Extinction rate of a population with splitting and pair reproduction

Each site of an infinite chain is empty (0) or holds a particle (1). Strings of adjacent sites change as follows:
1 → 0 at rate 1
010 → 101 at rate 0.5
110 → 111 and 011 → 111 at rate 0.75 each
Bound the gap α above the empty state: the supremum of the rates at which the mean particle number decays exponentially from every finite start.

Bounds are rounded outwards (lower ones down, upper ones up). Percentages come from the printed bounds.

Let [w] count the occurrences of a pattern w, with * for any site, and let a prime denote the expected rate of change. Empty sites can be eliminated, as in [10] = [1] − [11]. Then
[1]′ = −0.5[1] + 0.5[11] − [111]
[11]′ = −0.5[11] + [1*1] − 2.5[111] + 0.25[1*11] + 0.25[11*1] − 0.5[1111]
[111]′ = 1.5[11] − 4.5[111] + 1.25[1*11] + 1.25[11*1] − 2.5[1111] + 0.5[11*11] − 0.5[11111]

Lower bounds. These equations need not close. It is enough to find a combination F, at least a multiple of the particle number, with F′ ≤ −γF in every finite configuration; then α ≥ γ.
- F = [1] has F′ = −0.5[1] + 0.5[11] − [111]. On the configurations 1, 11, 101, 111, 1001, 1011, 1101, 1111, −F′/F is 0.50, 0.25, 0.50, 0.50, 0.50, 0.33, 0.33, 0.63. In general −F′ − 0.25F = 0.25[010] + 0.75[111] ≥ 0, so α ≥ 0.25.
- F = 20[1] + [11] − 5[111] = 16[1] + 4[01] + 5[011] has F′ = −10[1] + 2[11] + [1*1] − 6[1*11] − 6[11*1] + 12[1111] − 2.5[11*11] + 2.5[11111]. On the configurations 1, 11, 101, 111, 1001, 1011, 1101, 1111, −F′/F is 0.50, 0.44, 0.48, 0.44, 0.50, 0.54, 0.54, 0.44. In general −F′ − 0.43F = 0.12[1] + 0.13[01] + 0.15[101] + 1.15[0010] + 4.85[1011] + 6[1101] + 2.5[11011] ≥ 0, so α ≥ 0.43.

Upper bounds. Ending the process once its particles span more than 3 sites only speeds the decay. The shapes 1, 11, 101, 111 then have the generator G = [[−1.5,0,0.5,0], [2,−3.5,0,1.5], [2,0,−3,0], [0,2,1,−4.5]]. The vector f = (3, 4, 3, 3) has −Gf = (3, 3.5, 3, 2.5) ≤ 1.00f, so α ≤ 1.00. Widths 2, 4, 6, 9, 12 with f optimized give 1.50, 0.780, 0.585, 0.507, 0.4921 (the last in 4 s).

An F with F′ ≥ −γF likewise gives α ≤ γ. Linear programs over the patterns up to each length, verified in integers, give:
length | α ≥ | α ≤ | seconds
1 | 0.250 | 1.00 | 0.2
2 | 0.250 | 0.720 | 0.2
3 | 0.441 | 0.560 | 0.2
4 | 0.480 | 0.528 | 0.2
5 | 0.4877 | 0.508 | 0.3
6 | 0.4884 | 0.4983 | 0.6
8 | 0.4887 | 0.4913 | 10

So 0.4887 ≤ α ≤ 0.4913, a width of 0.53% of the upper bound. Counts of single sites reach 51% of the upper bound.